Ground-state bootstrap of a double well coupled to two harmonic modes

On the whole of ℝ³, with ħ = 1, H = 0.5p_x² + p_y² + 0.5p_z² + V and
  V = 0.25(x² − 1)² + 2(y − x/2)² + (z − y)².
Bound the ground energy E₀ on both sides.

Bounds, including derived ones, are rounded outwards (lower ones down, upper ones up). Widths, growth factors and percentages come from the printed numbers, and keep two significant digits.

Expanded, V = 0.25x⁴ − 2xy + 3y² − 2yz + z² + 0.25. The ground state is invariant under (x, y, z) → (−x, −y, −z). The partial derivatives of V are
  V_x = x³ − 2y
  V_y = −2x + 6y − 2z
  V_z = −2y + 2z
Stationarity, ⟨[H, O]⟩ = 0, gives
  O = xp_x: ⟨p_x²⟩ = ⟨x⁴⟩ − 2⟨xy⟩
  O = yp_y: ⟨p_y²⟩ = −⟨xy⟩ + 3⟨y²⟩ − ⟨yz⟩
  O = zp_z: ⟨p_z²⟩ = −2⟨yz⟩ + 2⟨z²⟩
  O = 2xp_y − yp_x: −⟨x³y⟩ − 4⟨x²⟩ + 12⟨xy⟩ − 4⟨xz⟩ + 2⟨y²⟩ = 0
  O = xp_z − zp_x: −⟨x³z⟩ − 2⟨xy⟩ + 2⟨xz⟩ + 2⟨yz⟩ = 0
So E₀ = ⟨ε⟩, with ε = 0.75x⁴ − 4xy + 6y² − 4yz + 2z² + 0.25.

Every state has ⟨O†O⟩ ≥ 0, and the ground state also has ⟨O†[H, O]⟩ ≥ 0, as O cannot lower its energy. For O = ∂_x + W, with a polynomial W, these are ⟨P⟩ ≥ 0 and ⟨N⟩ ≥ 0, where
  P = xV_x + W² − W_x, N = ½V_xx − 2WV_x + 0.5W_x² + W_y² + 0.5W_z², and likewise in the other variables, with their own ⟨p²⟩ from above as the first term of P.

From below:
  O = ∂_x + 0.73x − 0.51y − 0.24z: P₁ = x⁴ + 0.5329x² − 2.7446xy − 0.3504xz + 0.2601y² + 0.2448yz + 0.0576z² − 0.73
  O = ∂_y − 0.51x + 1.6y − 0.46z: P₂ = 0.2601x² − 2.632xy + 0.4692xz + 5.56y² − 2.472yz + 0.2116z² − 1.6
  O = ∂_z − 0.24x − 0.46y + 1.2z: P₃ = 0.0576x² + 0.2208xy − 0.576xz + 0.2116y² − 3.104yz + 3.44z² − 1.2
  ε − 0.5P₁ − P₂ − 0.5P₃ = 0.25x⁴ − 0.55535x² − 0.1061xy − 0.006xz + 0.20415y² − 0.0984yz + 0.0396z² + 2.815
This equals 2.47 + Σ vᵀGv, where the positive pivots of G's Gaussian elimination show that it is a sum of squares:
  v = (x², 1), G = [0.25, −0.289675; −0.289675, 0.345], pivots ≈ 0.25, 0.0094
  v = (z, y, x), G = [0.0396, −0.0492, −0.003; −0.0492, 0.20415, −0.05305; −0.003, −0.05305, 0.024], pivots ≈ 0.040, 0.14, 0.0012
Hence E₀ ≥ 2.47.

Give weight 1 to x and weight 2 to y, z and each momentum. Both conditions, for all O up to a total weight, and stationarity, for products of two such O, form a semidefinite program in the moments. Its least and greatest ⟨H⟩ bound E₀, and its duals are checked exactly. The width between the bounds is relative to the zero-point energy, E₀ − min V ≈ 2.83.

constraints | free moments | lower | upper | width | seconds
⟨V⟩ with position moments only | 7 | 0 | none | — | 0.02
weight 2, without ⟨O†[H, O]⟩ ≥ 0 | 6 | 2.55 | none | — | 0.02
weight 2 (8 operators) | 6 | 2.55 | 3.00 | 0.16 | 0.04
weight 3 (14 operators) | 15 | 2.8196 | 2.895 | 0.027 | 0.07
weight 4 (35 operators) | 31 | 2.828300 | 2.828337 | 1.3×10⁻⁵ | 0.3
weight 5 (56 operators) | 69 | 2.82831709 | 2.82831723 | 4.9×10⁻⁸ | 2

Trial states give E₀ ≤ 3.11 (Hartree product) and E₀ ≤ 2.82831717 (24 oscillator states a variable). The bootstrap's upper bound passes the first at weight 2.

With constraints left out at weight 4, each bound's distance from the opposite end of the best interval, [2.82831709, 2.82831717], grows by the factor in brackets:

restriction | lower | upper
no O above weight 2 mixes variables | 2.8265 (×110) | 2.866 (×1900)
⟨O†O⟩ only without momenta | 1.99 (×49000) | 2.877 (×2400)
⟨O†[H, O]⟩ ≥ 0 only to weight 3, stationarity kept | 2.8196 (×510) | 2.895 (×3300)
no O of weight 4 acts on x | 2.8198 (×500) | 2.863 (×1700)
no O of weight 4 acts on y | 2.82811 (×12) | 2.8335 (×260)

The same constraints bound other means. The further columns are uncertified.

mean of | certified at weight 4 | a loose optimum at weight 2, without ⟨O†[H, O]⟩ ≥ 0 | Hartree product state
x² | [0.64575, 0.64616] | 1.15 | 0.46
y² | [0.42224, 0.42235] | 0.54 | 0.29
z² | [0.50426, 0.50436] | 0.61 | 0.35
xy | [0.23922, 0.23943] | 0.48 | 0 within 10⁻⁴
yz | [0.19364, 0.19374] | 0.30 | 0 within 10⁻⁴
xz | [0.19096, 0.19117] | 0.42 | 0 within 10⁻⁴
x⁴ | [1.02370, 1.02426] | 1.33 | 0.56
p_x² | [0.54525, 0.54542] | 0.37 | 0.56

The covariance of x and y is in [0.23922, 0.23943], so they are correlated. O = x + 0.25y + 0.61z − 0.07x³ has zero mean, ⟨O[H, O]⟩ ≤ 0.6356 and ⟨O²⟩ ≥ 1.102, so E₁ − E₀ ≤ 0.577 (diagonalization gives 0.573). A Gaussian with variances 0.44, 0.29 and 0.35 gives E₀ ≤ 3.119, above the best upper bound by 10% of the zero-point energy.